Spectral gap of a quantum graph with 14 vertices and 20 wires

The wires are AB, AC, AI, BL, CD, DE, DG, EM, FG, FN, GH, GJ, HI, HK, IJ of length 1; BE, CJ, DF, GK, JK of length 2. The Hamiltonian is −d²/dx², with ψ continuous and outgoing slopes that add up to zero at each vertex, so λ₁ = 0. Bound the gap λ₂. How far does it fall when a wire is cut at its midpoint?

Bounds are rounded outwards (lower ones down, upper ones up). Percentages and ratios come from the printed bounds.

Cutting BL, EM or FN disconnects the graph, so rearrangement compares it only with an interval of the same length 25 (Nicaise): λ₂ ≥ π²/625 ≥ 0.0157.

From above, take ψ linear on each wire, with A = 4, B = 10, C = 1, D = 1, E = 8, F = −4, G = −4, H = −5, I = −2, J = −4, K = −7, L = 12, M = 10, N = −5.

wire | ℓ | ∫ψ′² | ∫ψ | ∫ψ²
AB | 1 | 36 | 7 | 52
AC | 1 | 9 | 5/2 | 7
AI | 1 | 36 | 1 | 4
BE | 2 | 2 | 18 | 488/3
BL | 1 | 4 | 11 | 364/3
CD | 1 | 0 | 1 | 1
CJ | 2 | 25/2 | −3 | 26/3
DE | 1 | 49 | 9/2 | 73/3
DF | 2 | 25/2 | −3 | 26/3
DG | 1 | 25 | −3/2 | 13/3
EM | 1 | 4 | 9 | 244/3
FG | 1 | 0 | −4 | 16
FN | 1 | 1 | −9/2 | 61/3
GH | 1 | 1 | −9/2 | 61/3
GJ | 1 | 0 | −4 | 16
GK | 2 | 9/2 | −11 | 62
HI | 1 | 9 | −7/2 | 13
HK | 1 | 4 | −6 | 109/3
IJ | 1 | 4 | −3 | 28/3
JK | 2 | 9/2 | −11 | 62
all | 25 | 218 | −5 | 2192/3

With its mean removed, λ₂ ≤ 218/(2192/3 − (−5)²/25) = 654/2189 ≤ 0.2988.

On all such functions, ∫ψ′² − 0.27∫ψ² has the diagonal (2.73, 2.14, 2.14, 3.05, 2.14, 2.14, 3.96, 2.73, 2.73, 2.46, 1.55, 0.91, 0.91, 0.91) and the off-diagonals −1.045 for ℓ = 1 and −0.59 for ℓ = 2. Of its pivots 2.73, 1.74, 1.65, 2.39, 1.39, 1.94, 2.31, 2.26, 1.27, −1.66, 3.86, 0.255, 0.194, 0.288, one is negative, so these functions' gap exceeds 0.27. The rest of a general ψ vanishes at the vertices, adds its energy without a cross term, and costs at least π²/4. By Cauchy–Schwarz, 1/λ₂ ≤ 1/0.27 + 4/π², so λ₂ ≥ 0.2433. Dividing the wires into equal elements, the same two arguments give:

length | nodes | lower | upper | width/upper | time
1 | 19 | 0.2791 | 0.2873 | 2.9% | 2 ms
1/2 | 44 | 0.2802 | 0.2823 | 0.74% | 3 ms
1/4 | 94 | 0.28053 | 0.28103 | 0.18% | 7 ms
1/8 | 194 | 0.28059 | 0.28073 | 0.050% | 30 ms

On a wire of length ℓ, a solution of energy k² is fixed by its end values, which allows an exact count. The number of levels below k² is Σ⌊kℓ/π⌋ plus the number of negative Gaussian pivots of the vertex matrix with diagonal Σ cot kℓ and off-diagonals −1/sin kℓ.

Here every kℓ is below π, so only the pivots count.

k | pivots, A to N | count
0.52973 | 5.12, 3.21, 3.03, 4.39, 2.48, 3.55, 4.04, 4.15, 2.10, −5.57, 5.69, 0.385, 0.124, 0.00041 | 1
0.52974 | 5.12, 3.21, 3.03, 4.39, 2.48, 3.55, 4.04, 4.15, 2.10, −5.57, 5.69, 0.384, 0.124, −0.00043 | 2

The count alone gives 0.280613 ≤ λ₂ ≤ 0.280625, and its lower bound is 18 times the first one.

A cut only removes a constraint, so it cannot raise λ₂. The same count is repeated for each wire that lies on a loop.

cut | trial ψ at its vertices | new λ₂ ≥ | new λ₂ ≤ | change of midpoint
DE | 1, 8 | 0.10419 | 0.10420 | −63%
AB | 4, 10 | 0.11736 | 0.11737 | −58%
AI | 4, −2 | 0.17821 | 0.17822 | −36%
CJ | 1, −4 | 0.24156 | 0.24157 | −14%
DF | 1, −4 | 0.23041 | 0.23042 | −18%
DG | 1, −4 | 0.20563 | 0.20565 | −27%
AC | 4, 1 | 0.24707 | 0.24708 | −12%
GK | −4, −7 | 0.26936 | 0.26937 | −4.0%
HI | −5, −2 | 0.24509 | 0.24510 | −13%
JK | −4, −7 | 0.26815 | 0.26816 | −4.4%
BE | 10, 8 | 0.20764 | 0.20765 | −26%
HK | −5, −7 | 0.26622 | 0.26623 | −5.1%
IJ | −2, −4 | 0.26554 | 0.26555 | −5.4%
GH | −4, −5 | 0.27734 | 0.27735 | −1.2%
CD | 1, 1 | 0.27999 | 0.28000 | −0.22%
FG | −4, −4 | 0.18605 | 0.18606 | −34%
GJ | −4, −4 | 0.28048 | 0.28049 | −0.05%

Among these, the largest fall is 63%, for DE.